28 free fermions in a polyomino of 15 squares

· A B C D
E F G · ·
H I J · ·
K L M · ·
N O · · ·

A to O are unit squares. Spinless fermions fill the lowest 28 levels λₙ of the continuum −∇² in their union, which has hard walls. Bound each level and the total energy. Do these levels obey Pólya's conjecture?

Bounds are rounded outwards (lower ones down, upper ones up), and the levels' ratios to Pólya's bound are rounded down. Gaps and percentages come from the printed bounds.

With area 15, the Li–Yau bound on the sum is 2π×28²/15 ≥ 328.4. Cutting the region into rectangles, and freeing each side that isn't entirely wall, lowers every level. A rectangle's levels are π² times the sum of (half-waves/length)² along x and y:

piece | size | hard on | levels/π²
AB | 2×1 | left, top | (1/4)² + (1/2)² = 5/16; (3/4)² + (1/2)² = 13/16; (5/4)² + (1/2)² = 29/16; (1/4)² + (3/2)² = 37/16; too high: (3/4)² + (3/2)² = 45/16
CD | 2×1 | right, bottom, top | (1/4)² + 1 = 17/16; (3/4)² + 1 = 25/16; (5/4)² + 1 = 41/16; too high: (1/4)² + 2² = 65/16
EFGHIJKLM | 3×3 | left, right | (1/3)² + 0 = 1/9; (1/3)² + (1/3)² = 2/9; (2/3)² + 0 = 4/9; (1/3)² + (2/3)² = 5/9; (2/3)² + (1/3)² = 5/9; (2/3)² + (2/3)² = 8/9; 1 + 0 = 1; (1/3)² + 1 = 10/9; 1 + (1/3)² = 10/9; (2/3)² + 1 = 13/9; 1 + (2/3)² = 13/9; (4/3)² + 0 = 16/9; (1/3)² + (4/3)² = 17/9; (4/3)² + (1/3)² = 17/9; 1 + 1 = 2; (2/3)² + (4/3)² = 20/9; (4/3)² + (2/3)² = 20/9; too high: 1 + (4/3)² = 25/9
NO | 2×1 | left, right, bottom | (1/2)² + (1/2)² = 1/2; 1 + (1/2)² = 5/4; (1/2)² + (3/2)² = 5/2; (3/2)² + (1/2)² = 5/2; too high: 1 + (3/2)² = 13/4

Hard partitions raise every level:

piece | size | levels/π²
ABCD | 4×1 | (1/4)² + 1 = 17/16; (1/2)² + 1 = 5/4; (3/4)² + 1 = 25/16; 1 + 1 = 2; (5/4)² + 1 = 41/16; (3/2)² + 1 = 13/4; too high: (1/4)² + 2² = 65/16
EFGHIJKLM | 3×3 | (1/3)² + (1/3)² = 2/9; (1/3)² + (2/3)² = 5/9; (2/3)² + (1/3)² = 5/9; (2/3)² + (2/3)² = 8/9; (1/3)² + 1 = 10/9; 1 + (1/3)² = 10/9; (2/3)² + 1 = 13/9; 1 + (2/3)² = 13/9; (1/3)² + (4/3)² = 17/9; (4/3)² + (1/3)² = 17/9; 1 + 1 = 2; (2/3)² + (4/3)² = 20/9; (4/3)² + (2/3)² = 20/9; 1 + (4/3)² = 25/9; (4/3)² + 1 = 25/9; (1/3)² + (5/3)² = 26/9; (5/3)² + (1/3)² = 26/9; (2/3)² + (5/3)² = 29/9; (5/3)² + (2/3)² = 29/9; too high: (4/3)² + (4/3)² = 32/9
NO | 2×1 | (1/2)² + 1 = 5/4; 1 + 1 = 2; (3/2)² + 1 = 13/4; too high: (1/2)² + 2² = 17/4

Crouzeix–Raviart levels μₙ on triangles of diameter at most h give 1/λₙ ≤ 1/μₙ + (0.1893h)² (Liu). This proves λ₃₂ ≥ 33.5, which lets the Lehmann–Goerisch method turn 31 piecewise polynomial Ritz functions into lower bounds. Level by level, there are four lower bounds and two upper ones:

n | ≥ cut | ≥ enclosing 5×5 box | ≥ Liu | ≥ Lehmann | ≤ Ritz | ≤ partitioned
1 | 1.09 | 0.78 | 1.77 | 1.77959 | 1.77960 | 2.20
2 | 2.19 | 1.97 | 3.40 | 3.41923 | 3.41924 | 5.49
3 | 3.08 | 1.97 | 5.14 | 5.16180 | 5.16182 | 5.49
4 | 4.38 | 3.15 | 5.32 | 5.34370 | 5.34371 | 8.78
5 | 4.93 | 3.94 | 7.51 | 7.54125 | 7.54126 | 10.49
6 | 5.48 | 3.94 | 8.40 | 8.45001 | 8.45004 | 10.97
7 | 5.48 | 5.13 | 9.91 | 9.97559 | 9.97562 | 10.97
8 | 8.01 | 5.13 | 10.73 | 10.79136 | 10.79137 | 12.34
9 | 8.77 | 6.71 | 11.25 | 11.32278 | 11.32280 | 12.34
10 | 9.86 | 6.71 | 11.69 | 11.75974 | 11.75975 | 14.26
11 | 10.48 | 7.10 | 13.19 | 13.27254 | 13.27256 | 14.26
12 | 10.96 | 7.89 | 13.82 | 13.90153 | 13.90154 | 15.43
13 | 10.96 | 7.89 | 14.88 | 14.96991 | 14.96994 | 18.65
14 | 12.33 | 9.86 | 16.31 | 16.45693 | 16.45697 | 18.65
15 | 14.25 | 9.86 | 17.32 | 17.44548 | 17.44550 | 19.74
16 | 14.25 | 10.26 | 18.31 | 18.47089 | 18.47091 | 19.74
17 | 15.42 | 10.26 | 19.10 | 19.25457 | 19.25460 | 19.74
18 | 17.54 | 11.44 | 19.60 | 19.73920 | 19.73921 | 21.94
19 | 17.88 | 11.44 | 20.67 | 20.89259 | 20.89267 | 21.94
20 | 18.64 | 12.63 | 22.41 | 22.63720 | 22.63731 | 25.30
21 | 18.64 | 13.42 | 23.09 | 23.35333 | 23.35345 | 27.42
22 | 19.73 | 13.42 | 23.76 | 23.99111 | 23.99132 | 27.42
23 | 21.93 | 14.60 | 24.79 | 25.06358 | 25.06380 | 28.52
24 | 21.93 | 14.60 | 25.71 | 25.99445 | 25.99472 | 28.52
25 | 22.82 | 15.79 | 26.98 | 27.28324 | 27.28374 | 31.81
26 | 24.67 | 15.79 | 28.21 | 28.58814 | 28.58857 | 31.81
27 | 24.67 | 16.18 | 28.80 | 29.13153 | 29.13259 | 32.08
28 | 25.29 | 16.18 | 29.69 | 30.04382 | 30.04539 | 32.08

Below, bracketing sums the cut and partitioned columns, and the finer Liu row and the last row sum theirs. The other rows are separate runs. Rows with a polynomial degree use Lehmann–Goerisch and Ritz, on meshes that are plain or graded towards the re-entrant corners. Liu's totals are compared with the last upper bound.

method | size | total ≥ | total ≤ | gap/upper | time
bracketing | 4 and 3 pieces | 375 | 529 | 29% | –
Liu, h = 0.35 | 680 edges | 409.6 | – | 12% | 0.1 s
Liu, h = 0.088 | 11360 edges | 461.7 | – | 0.93% | 2.6 s
degree 2 | 201 functions | no bound, as Ritz value 31 is 34.90 | 485.9 | – | 20 ms
degree 3 | 481 functions | 459.3 | 467.3 | 1.7% | 70 ms
degree 3, graded | 787 functions | 462.1 | 466.9 | 1.0% | 0.1 s
degree 5, graded | 3141 functions | 466.0350 | 466.0400 | 0.0011% | 0.3 s

Pólya's λₙ ≥ 4πn/15 holds for all 28: in order, the levels are at least 2.12, 2.04, 2.05, 1.59, 1.80, 1.68, 1.70, 1.61, 1.50, 1.40, 1.44, 1.38, 1.37, 1.40, 1.38, 1.37, 1.35, 1.30, 1.31, 1.35, 1.32, 1.30, 1.30, 1.29, 1.30, 1.31, 1.28, 1.28 times as high. Summed, it would give 340.1, or 73% of the last upper bound.